Bounds on the magnetization curve of the spin-1 Heisenberg antiferromagnet on a bond-depleted pyrochlore lattice, J = (2/3, 1/4, 1)

Spins 1 sit on an infinite pyrochlore lattice with 1/6 of its bonds removed. Its 3D cell has eight sites (A1 to A4, B1 to B4), and B1(−1,0,0) is B1 shifted by (−1,0,0) cells. Each cell's 20 bonds form three symmetry classes:
class 1, J₁ = 2/3: A1–B1, A1–B1(−1,0,0), A2–B3, A2–B3(0,1,0), A3–B2, A3–B2(−1,0,0), A4–B4, A4–B4(0,−1,0) (making chains)
class 2, J₂ = 1/4: A1–A2, A1–A4(0,0,−1), A2–A3, A3–A4 (making chains)
class 3, J₃ = 1: A1–B3, A1–B4(0,−1,−1), A2–B1, A2–B2, A3–B3(0,1,0), A3–B4, A4–B1(−1,0,1), A4–B2(−1,0,0) (making chains)
H = Σ J Sᵢ·Sⱼ − h Σ Sᶻᵢ counts each bond once, with ħ = 1. Bound the ground-state energy per site e at every h ≥ 0, and the field h* at which all spins become polarized.

Decimal bounds and ranges are rounded outwards (lower ends down, upper ends up). Gaps and the trial energy's size come from the rounded bounds.

Let c₁, c₂, c₃ be the mean of ⟨S·S⟩ over each class, and m that of ⟨Sᶻ⟩, which by site letter is m = (1/2)m(A) + (1/2)m(B). Then e = (2/3)c₁ + (1/8)c₂ + c₃ − hm. A piece with total spin T has Tᶻ ≤ T, so any rising line under its levels, plotted against T, is an operator inequality in Tᶻ. Averaged over the piece's symmetry copies, it holds for these means in any state. S₁, S₂, … are a piece's spins as listed, and a sum of spins shares its letter with its quantum number.

The bond A1–B1 has levels −2, −1, 1 at T = 0, 1, 2, so c₁ ≥ max[−2, m(A) + m(B) − 2, 2m(A) + 2m(B) − 3].
The bond A1–A2 likewise gives c₂ ≥ max[−2, 2m(A) − 2, 4m(A) − 3].
The bond A1–B3 likewise gives c₃ ≥ max[−2, m(A) + m(B) − 2, 2m(A) + 2m(B) − 3].
(a) On the square {A1, A2, B1, B3} (opposite corners first), K = S₁+S₂, L = S₃+S₄ and T = K+L give K·L = (1/2)T(T+1) − (1/2)L(L+1) − (1/2)K(K+1). Its lowest level for each T is −6, −5, −3, 0, 4 at T = 0, 1, 2, 3, 4, and Tᶻ averages to 2m(A) + 2m(B). So
  2c₁ + 2c₃ ≥ max[−6, 2m(A) + 2m(B) − 6, 4m(A) + 4m(B) − 7, 6m(A) + 6m(B) − 9, 8m(A) + 8m(B) − 12].
(b) On the triangle {A1, A2, B3}, T = S₁+S₂+S₃ gives S₁·S₂ + S₁·S₃ + S₂·S₃ = (1/2)T(T+1) − 3. Its lowest level for each T is −3, −2, 0, 3 at T = 0, 1, 2, 3, and Tᶻ averages to 2m(A) + m(B). So
  c₁ + c₂ + c₃ ≥ max[−3, 2m(A) + m(B) − 3, 4m(A) + 2m(B) − 4, 6m(A) + 3m(B) − 6].
(c) On the two-arm star {A1, B3, B4(0,−1,−1)}, K = S₂+S₃ and T = S₁+K give S₁·K = (1/2)T(T+1) − (1/2)K(K+1) − 1. Its lowest level for each T is −2, −3, −1, 2 at T = 0, 1, 2, 3, and Tᶻ averages to m(A) + 2m(B). So
  2c₃ ≥ max[−3, 2m(A) + 4m(B) − 5, 3m(A) + 6m(B) − 7].
(d) On the bow tie {B1, A1, A2, A1(1,0,0), A4(1,0,−1)}, K = S₂+S₃, L = S₄+S₅, M = K+L and T = S₁+M give 2S₁·M + S₄·S₅ + S₂·S₃ = T(T+1) − M(M+1) + (1/2)L(L+1) + (1/2)K(K+1) − 6. Its lowest level for each T is −7, −8, −8, −8, 0, 10 at T = 0, 1, 2, 3, 4, 5, and Tᶻ averages to 4m(A) + m(B). So
  4c₁ + 2c₂ + 4c₃ ≥ max[−8, 32m(A) + 8m(B) − 32, 40m(A) + 10m(B) − 40].

Minimizing e under these, with c₁ ≤ 1, c₂ ≤ 1, c₃ ≤ 1, |m(A)| ≤ 1 and |m(B)| ≤ 1, gives a broken line:
h | optimal c₁, c₂, c₃ | optimal m(A), m(B) | e ≥
0 to 7/3 | −1, 1, −3/2 | 0, 1/2 | −49/24 − (1/4)h
7/3 to 23/6 | −3/4, 0, −5/4 | 1/4, 1/2 | −7/4 − (3/8)h
23/6 to 61/12 | −1/2, 1/2, −1 | 1/2, 1/2 | −61/48 − (1/2)h
61/12 to 65/12 | −1/4, 1/4, −1/2 | 1/2, 3/4 | −61/96 − (5/8)h
65/12 to 35/6 | −1/10, 3/10, −1/5 | 3/5, 4/5 | −11/48 − (7/10)h
35/6 to 83/12 | 0, 1/2, 0 | 2/3, 5/6 | 1/16 − (3/4)h
above 83/12 | 1, 1, 1 | 1, 1 | 43/24 − h
As e is concave in h, and its slope is at least −1, only the corners need proof, each by a positive combination of the inequalities. For example:
  h = 0: e = (5/24)(−c₂) + (1/3)c₃ + (1/3)(2c₁ + c₂ + 2c₃) ≥ −5/24 − 1/2 − 4/3 = −49/24
  h = 61/12: e = (1/12)(c₃ − 2m(A) − 2m(B)) + (13/24)(c₁ + c₃ − 3m(A) − 3m(B)) + (1/8)(c₁ + c₂ + c₃ − 4m(A) − 2m(B)) + (1/4)(c₃ − m(A) − 2m(B)) ≥ −1/4 − 39/16 − 1/2 − 5/8 = −61/16
  h = 83/12: e = (13/24)(c₁ − 2m(A) − 2m(B)) + (5/8)(c₃ − 2m(A) − 2m(B)) + (1/8)(c₁ + c₂ + c₃ − 6m(A) − 3m(B)) + (1/8)(2c₃ − 3m(A) − 6m(B)) ≥ −13/8 − 15/8 − 3/4 − 7/8 = −41/8

Trial states give upper bounds. In the cone state the spins have azimuth 0° at A1, 0° at A2, 0° at A3, 0° at A4, 180° at B1, 180° at B2, 180° at B3, 180° at B4 in every cell, and one polar angle θ. So e ≤ −(37/24) sin²θ + (43/24) cos²θ − h cos θ, which is least at cos θ = (3/20)h, up to 1.
State 1 has A1, A2, A3 and A4 down and the rest up: c₁ = −1, c₂ = 1, c₃ = −1 and m = 0, so e ≤ −37/24.
State 2 has all spins up: c₁ = 1, c₂ = 1, c₃ = 1 and m = 1, so e ≤ 43/24 − h.

The pieces are added one at a time below. Gaps are relative to 1.541, the size of the trial energy at h = 0. The last column is what the inequalities allow once e is at most the trial energy, before that is rounded.
h | e ≥ from bonds | with (a) | with (b) | with (c) | with (d) | e ≤ | gap | m over its saturated value
0 | −3.584 | −2.917 | −2.667 | −2.500 | −2.042 | −1.541 (state 1) | 33% | ≤ 0.43
1 | −3.584 | −2.917 | −2.667 | −2.500 | −2.292 | −1.616 (cone) | 44% | ≤ 0.54
2 | −3.584 | −2.917 | −2.730 | −2.667 | −2.542 | −1.841 (cone) | 45% | ≤ 0.64
3 | −3.584 | −3.167 | −2.980 | −2.917 | −2.875 | −2.216 (cone) | 43% | 0.05 to 0.74
4 | −3.917 | −3.584 | −3.396 | −3.271 | −3.271 | −2.741 (cone) | 34% | 0.17 to 0.82
5 | −4.417 | −4.084 | −3.896 | −3.771 | −3.771 | −3.416 (cone) | 23% | 0.29 to 0.90
6 | −4.917 | −4.625 | −4.500 | −4.438 | −4.438 | −4.241 (cone) | 13% | 0.48 to 0.97

Above h = 83/12 the lower bound equals the polarized state's energy, so h* ≤ 83/12. The cone is lower than that state up to h = 20/3. So 6.666 ≤ h* ≤ 6.917.